Classical spins with Kitaev and single-ion terms on the triangular lattice, with J₁, K₁ and A

The infinite triangular lattice consists of the integer points (x, y), with metric R² = x² + xy + y². Each site has a classical unit vector S in three dimensions, and each pair of class 1 has the energy J₁ S·S′ + K₁ S_γS′_γ. For the separation (x, y) from S to S′, n is the shortest integer vector along (x + y, −x, −y), and γ is the axis on which n vanishes. Each site adds A(S_x + S_y + S_z)².

class | R² | example | pairs per site
1 | 1 | (0,0) to (1,0) | 3

Bound the ground-state energy per site, E₀, for (J₁, K₁, A) = (4, −5, −2), (−4, −3, 3), (−1, 6, 2) and (3, 2, 2).

Decimal bounds are rounded outwards (lower ones down, upper ones up). Gaps come from the printed bounds.

The Luttinger–Tisza method relaxes |S| = 1 on every site to ⟨|S|²⟩ = 1 on average. The energy is then a quadratic form in Fourier modes, so E₀ ≥ min λ(k), where λ is the lowest eigenvalue of Λ = ½ Σ M e^(ik·r), summed over the separations r, with M the matrix of a bond S·MS′ (and twice the single-ion matrix at r = 0). Here k·r = ux + vy. The nonzero upper entries are
Λ(x,x) = J₁(cos u + cos(u−v) + cos v) + K₁ cos(u−v) + A
Λ(x,y) = Λ(x,z) = Λ(y,z) = A
Λ(y,y) = J₁(cos u + cos(u−v) + cos v) + K₁ cos v + A
Λ(z,z) = J₁(cos u + cos(u−v) + cos v) + K₁ cos u + A

Symmetric points of the zone, with some exact eigenvalues, are:
k₁ = (0°, 0°): 3J₁ + K₁ (×2), 3J₁ + K₁ + 3A
k₂ = (180°, 0°): −J₁ − K₁, and two more
k₃ = (−120°, 120°): (−3J₁ − K₁)/2 (×2), (6A − 3J₁ − K₁)/2

For (4, −5, −2), the largest singular value of M is 4 in class 1, and the single-ion term is at least −6, so term by term E₀ ≥ −3·4 − 6 = −18.
In floating point, λ = 1, −11.8990, −19/2 at the symmetric points. The least found is −11.8990, at k₂. A grid of N steps along each reciprocal period misses at most B(2π/N)²/8, where B sums bounds on Λ's second derivatives in those phases. With B = 16, the grids N = 8, 64, 8192 (refined only where needed, in interval arithmetic) each have the least λ = −11.89898, and so prove E₀ ≥ −13.2, −11.919, −11.8990.
Collinear spins with periods (1,0), (−1,2), pointing along [−214,−214,−953] at (0,0); [214,214,953] at (0,1), have energies per site, coupling by coupling, of (−4, −4.08390, −3.81508) and E ≤ −11.8989. So −11.8990 ≤ E₀ ≤ −11.8989. Relative to the size of the upper bound, the gaps were 51% (terms) and 0.00084% (Luttinger–Tisza, all from the grid and rounding).

For (−4, −3, 3), the largest singular value of M is 7 in class 1, and the single-ion term is at least 0, so term by term E₀ ≥ −3·7 = −21.
Here λ = −15, 2.3153, 15/2 at the symmetric points. The least found is −15, at k₁. With B = 22, the grids N = 8, 64, 8192 each have the least λ = −15, and so prove E₀ ≥ −16.7, −15.027, −15.0001.
Parallel spins along (1,0,−1) have energies (−12, −3, 0) and E = −15. So −15.0001 ≤ E₀ ≤ −15. The gaps were 40% (terms) and 0.00067% (Luttinger–Tisza, all from the grid and rounding).

For (−1, 6, 2), the largest singular value of M is 5 in class 1, and the single-ion term is at least 0, so term by term E₀ ≥ −3·5 = −15.
Here λ = 3, −5, −3/2 at the symmetric points. The least found is −5, at k₂. With B = 12, the grids N = 8, 64, 8192 each have the least λ = −5, and so prove E₀ ≥ −5.93, −5.015, −5.0001.
Collinear spins with periods (1,0), (−1,2), pointing along [−1,1,0] at (0,0); [1,−1,0] at (0,1), have energies (1, −6, 0) and E = −5. So −5.0001 ≤ E₀ ≤ −5. The gaps were 200% (terms) and 0.0020% (Luttinger–Tisza, all from the grid and rounding).

For (3, 2, 2), the largest singular value of M is 5 in class 1, and the single-ion term is at least 0, so term by term E₀ ≥ −3·5 = −15.
Here λ = 11, −5, −11/2 at the symmetric points. The least found is −17/3, at k = (228.2°, 96.4°). With B = 16, the grids N = 8, 64, 8192 have the least λ = −5.6569, −5.6637, −5.66667, and so prove E₀ ≥ −6.9, −5.683, −5.6667. The eigenvector there is linearly polarized.
Coplanar spins with periods (1,1), (−1,2), pointing along [0,1,−1] at (0,0); [−1,0,1] at (1,0); [1,−1,0] at (0,1), have energies (−9/2, −1, 0) and E = −11/2. So −5.6667 ≤ E₀ ≤ −11/2. The gaps were 173% (terms) and 3.0% (Luttinger–Tisza).